The Neumann gap of a polyomino of 17 squares

· · A · · B ·
· · C · · D ·
· E F G H I J
K L · M · N ·
· O P Q · · ·

With ∂ψ/∂n = 0 on the boundary of these 17 unit squares, the continuum −∇² has λ₁ = 0. Bound λ₂. How good are the upper bounds from its area and moments?

Bounds are rounded outwards (lower ones down, upper ones up). Widths and ratios come from the printed bounds.

Let m be the mean of ψ on a square. Over adjacent pairs, Σ(m − m′)² ≤ ∫|∇ψ|², and the variance within the squares is at most ∫|∇ψ|²/π². Adding the variances between and within them gives 1/λ₂ ≤ 1/a + 1/π², where a is the gap of the squares' graph Laplacian.

Dropping LO leaves a tree. Join every pair of squares by its path. By Cauchy–Schwarz, 17/a is at most the largest total length of the paths through one link.

link | smaller side | sizes | each side's summed distances to it | total length
GH | BDHIJN | 6, 11 | 10, 25 | 6×11 + 11×10 + 6×25 = 326
FG | ACEFKL | 6, 11 | 9, 26 | 6×11 + 11×9 + 6×26 = 321
HI | BDIJN | 5, 12 | 5, 36 | 5×12 + 12×5 + 5×36 = 300
GM | MOPQ | 4, 13 | 6, 31 | 4×13 + 13×6 + 4×31 = 254
MQ | OPQ | 3, 14 | 3, 44 | 3×14 + 14×3 + 3×44 = 216
EF | EKL | 3, 14 | 3, 40 | 3×14 + 14×3 + 3×40 = 204
PQ | OP | 2, 15 | 1, 58 | 2×15 + 15×1 + 2×58 = 161
EL | KL | 2, 15 | 1, 54 | 2×15 + 15×1 + 2×54 = 153
DI | BD | 2, 15 | 1, 50 | 2×15 + 15×1 + 2×50 = 145
CF | AC | 2, 15 | 1, 43 | 2×15 + 15×1 + 2×43 = 131
OP | O | 1, 16 | 0, 73 | 16 + 73 = 89
KL | K | 1, 16 | 0, 69 | 16 + 69 = 85
BD | B | 1, 16 | 0, 65 | 16 + 65 = 81
AC | A | 1, 16 | 0, 58 | 16 + 58 = 74
IJ | J | 1, 16 | 0, 52 | 16 + 52 = 68
IN | N | 1, 16 | 0, 52 | 16 + 52 = 68

So a ≥ 17/326 and λ₂ ≥ 0.0518. The full Laplacian has the diagonal (1, 1, 2, 2, 2, 3, 3, 2, 4, 1, 1, 3, 2, 1, 2, 2, 2). With 0.0916 taken off it, the pivots are 0.908, 0.908, 0.808, 0.808, 1.91, 1.15, 2.04, 1.42, 1.96, 0.399, 0.908, 0.877, 0.955, −0.527, 0.917, 0.818, 0.0030. Only N's is negative, so a > 0.0916 and λ₂ ≥ 0.0907. From above, try a bilinear ψ with these corner values:

  ·   · −11 −11   ·  23  23   ·
  ·   · −10 −11   ·  22  21   ·
  · −12 −10  −7   4  15  20  20
−14 −13 −11  −5   0  15  19  20
−14 −13 −12  −8  −7  18  17   ·
  · −13 −12 −10  −9   ·   ·   ·

Summed from A to Q, ∫|∇ψ|² = (4 + 16 + 46 + 156 + 30 + 132 + 426 + 1054 + 124 + 4 + 6 + 16 + 220 + 40 + 6 + 64 + 30)/6 = 1187/3, ∫ψ² = (4162 + 17830 + 3268 + 13758 + 4776 + 2514 + 348 + 3124 + 10774 + 14044 + 6564 + 5410 + 1006 + 10726 + 5628 + 4000 + 2616)/36 = 27637/9 and ∫ψ = 1/4. Without its mean, ψ gives λ₂ ≤ 0.129. On triangles of diameter h, Crouzeix–Raviart elements with Liu's correction, and conforming linear ones, give these lower and upper bounds:

h | edges | lower | upper | width/upper | time
1 | 119 | 0.098 | 0.131 | 25% | 6 ms
1/2 | 442 | 0.106 | 0.120 | 12% | 10 ms
1/4 | 1700 | 0.1104 | 0.1154 | 4.3% | 20 ms
1/8 | 6664 | 0.1118 | 0.1139 | 1.8% | 0.2 s (also bounding λ₃ to λ₆)

From the picture's lower left corner, the centroid is (117/34, 77/34), the variances of x and y are 10681/3468 and 5401/3468, and their covariance is 200/289. So 3x + y, less its mean, gives λ₂ ≤ 0.300, which is 2.6 times the table's 0.1139. The disc of equal area (Szegő–Weinberger) gives 1.8412²π/17 ≤ 0.627, or 5.5 times.